Casimir inequalities for a spin-(½, 1, ½) Heisenberg strip with three sites, one triangle and two squares per cell

Each cell n ∈ ℤ has spins aₙ, bₙ and cₙ of lengths ½, 1 and ½ (ħ = 1), and

H = Σₙ [4 (aₙ·bₙ + aₙ·bₙ₊₁ + bₙ·aₙ₊₁) + 3 (aₙ·cₙ + bₙ·cₙ) − 6 cₙ·aₙ₊₂].

Bound the ground-state energy per cell, e, in exact rationals by adding angular momenta.

Bounds and percentage ranges are rounded outwards (lower ends down, upper ends up), but a fraction's decimal after ≈ is rounded to the nearest. The gap and percentages come from the printed bounds.

Averaged over n, let x = ⟨aₙ·bₙ⟩, y = ⟨aₙ·cₙ⟩, z = ⟨aₙ·bₙ₊₁⟩, u = ⟨bₙ·cₙ⟩, v = ⟨bₙ·aₙ₊₁⟩ and w = ⟨cₙ·aₙ₊₂⟩, so that e = 4x + 3y + 4z + 3u + 4v − 6w. A block here is two groups of spins, with one coupling inside each and one between them. The pairs in a group of total length A add up to [A(A + 1) − Σs(s + 1)]/2, and groups of lengths A ≥ B have a scalar product in [−B(A + 1), AB]. A block's lowest level is a linear inequality on the means, and a linear program combines these.

Single bonds give x ≥ −1, y ≥ −3/4, z ≥ −1, u ≥ −1, v ≥ −1 and w ≤ 1/4, so e ≥ −4 − 9/4 − 4 − 3 − 4 − 3/2 = −75/4 = −18.75.

Blocks of three spins:
- With a₁ + b₁ of length ½ or 3/2, 3 c₁·(a₁ + b₁) + a₁·b₁ is at least −9/4 − 1 = −13/4 or −15/4 + 1/2 = −13/4, so x + 3y + 3u ≥ −13/4 (the last optimum had −25/4).
- a₁·(b₁ + b₂) ≥ −½×(2 + 1), so x + z ≥ −3/2 (was −2).
- a₂·(b₁ + b₂) ≥ −½×(2 + 1), so x + v ≥ −3/2 (was −2).
- a₂·(b₁ + b₃) ≥ −½×(2 + 1), so z + v ≥ −3/2 (was −2).
Then e = (x + 3y + 3u) + (3/2)(x + z) + (3/2)(x + v) + (5/2)(z + v) − 6w ≥ −13/4 − 9/4 − 9/4 − 15/4 − 3/2 = −13. An optimal point is x = −3/4, y = 1/12, z = −3/4, u = −11/12, v = −3/4, w = 1/4.

Blocks of four spins:
- a₂·(b₁ + b₂ + b₃) ≥ −½×(3 + 1), so x + z + v ≥ −2 (was −9/4).
Then e = (x + 3y + 3u) + 3(x + z + v) + (z + v) − 6w ≥ −13/4 − 6 − 3/2 − 3/2 = −49/4 = −12.25. An optimal point is x = −1/2, y = 1/12, z = −1/2, u = −1, v = −1, w = 1/4. Such blocks of five or six gain nothing in x, y, z, u, v and w alone.

Bring in the uncoupled p = ⟨cₙ·bₙ₊₁⟩, q = ⟨bₙ·bₙ₊₁⟩, r = ⟨bₙ·cₙ₊₁⟩ and t = ⟨bₙ·bₙ₊₂⟩, which must cancel in the end:
- With b₁ + b₂ + c₂ + b₃ of length ½, 3/2, 5/2 or 7/2, 5 a₂·(b₁ + b₂ + c₂ + b₃) + b₁·b₂ + b₁·c₂ + b₁·b₃ + b₂·c₂ + b₂·b₃ + c₂·b₃ is at least −15/4 − 3 = −27/4, −25/4 − 3/2 = −31/4, −35/4 + 1 = −31/4 or −45/4 + 9/2 = −27/4, so 5x + 5y + 5z + u + 5v + p + 2q + r + t ≥ −31/4.
- With b₁ + c₁ of length ½ or 3/2, −3 b₂·(b₁ + c₁) + 2 b₁·c₁ is at least −3/2 − 2 = −7/2 or −9/2 + 1 = −7/2, so 2u − 3p − 3q ≥ −7/2.
- With b₂ + c₂ of length ½ or 3/2, −3 b₁·(b₂ + c₂) + 2 b₂·c₂ is at least −3/2 − 2 = −7/2 or −9/2 + 1 = −7/2, so 2u − 3q − 3r ≥ −7/2.
- b₁·b₃ ≤ 1×1, so t ≤ 1.
Then e = (3/5)(5x + 5y + 5z + u + 5v + p + 2q + r + t) + (x + z + v) + (8/5)u + (1/5)(2u − 3p − 3q) + (1/5)(2u − 3q − 3r) − 6w − (3/5)t ≥ −93/20 − 2 − 8/5 − 7/10 − 7/10 − 3/2 − 3/5 = −47/4 = −11.75. An optimal point is x = −1, y = 1/4, z = −1/2, u = −1, v = −1/2, w = 1/4, p = −1/2, q = 1, r = −1/2, t = 1.

All two-group blocks of up to six among nine consecutive spins (ordered a₁, b₁, c₁, a₂, …), with 24 unknowns, stay at −47/4. The uncoupled p, q, r and t were picked with hindsight, by trying subsets of the means in this program's certificate.

From above, take products of blocks in which two groups at full length are coupled to their least total spin. The projection theorem gives the moments, and a bond between blocks has their product. Periods of 1, 2 and 3 cells were searched.
- Single spins, repeated every cell: point a₁, c₁ up and b₁ down. Then x = −1/2, y = 1/4, z = −1/2, u = −1/2, v = −1/2 and w = 1/4, so e ≤ −33/4 = −8.25.
- Pairs: nothing lower was found.
- Up to four spins, repeated every three cells: couple b₁ + b₂ + b₃ (spin 3) with a₂ to total spin 5/2, pointing down, so that, for example, ⟨b₁·a₂⟩ = −2/3, ⟨bᶻ₁⟩ = −20/21 and ⟨aᶻ₂⟩ = 5/14; point a₁, c₁, c₂, a₃, c₃ up. Then x = (−2×10/21 − 2/3)/3 = −34/63, y = (2×1/4 + 5/28)/3 = 19/84, z = (−2×10/21 − 2/3)/3 = −34/63, u = −10/21, v = (−2/3 − 2×10/21)/3 = −34/63 and w = (2×1/4 + 5/28)/3 = 19/84, so e ≤ −103/12 ≈ −8.5833.

Numerically, weighted clusters of 10 spins certify e ≥ −10.813 (0.5 s for the best cluster tried), and a matrix-product state of bond dimension 32 certifies e ≤ −10.389 (1 s). The gap between the rational bounds −47/4 and −103/12 is 3.167, about 30% of |e| ≈ 10.389. By the numerical bounds, the rational lower bound's own error is 29 to 43% of that gap.

The matrix-product state has x = −0.6226, y = 0.2220, z = −0.6066, u = −0.7859, v = −0.6318, w = 0.2089, p = −0.4708, q = 0.8549, r = −0.3917 and t = 0.7714 (uncertified). Its excess over −47/4, which includes its own error, is the sum of each inequality's slack times its multiplier:

inequality | slack | multiplier | product
5x + 5y + 5z + u + 5v + p + 2q + r + t ≥ −31/4 | 0.3878 | 3/5 | 0.2327
x + z + v ≥ −2 | 0.1390 | 1 | 0.1390
u ≥ −1 | 0.2141 | 8/5 | 0.3426
2u − 3p − 3q ≥ −7/2 | 0.7759 | 1/5 | 0.1552
2u − 3q − 3r ≥ −7/2 | 0.5386 | 1/5 | 0.1077
w ≤ 1/4 | 0.0411 | 6 | 0.2466
t ≤ 1 | 0.2286 | 3/5 | 0.1372

These products, from the rounded means, add up to 1.3610.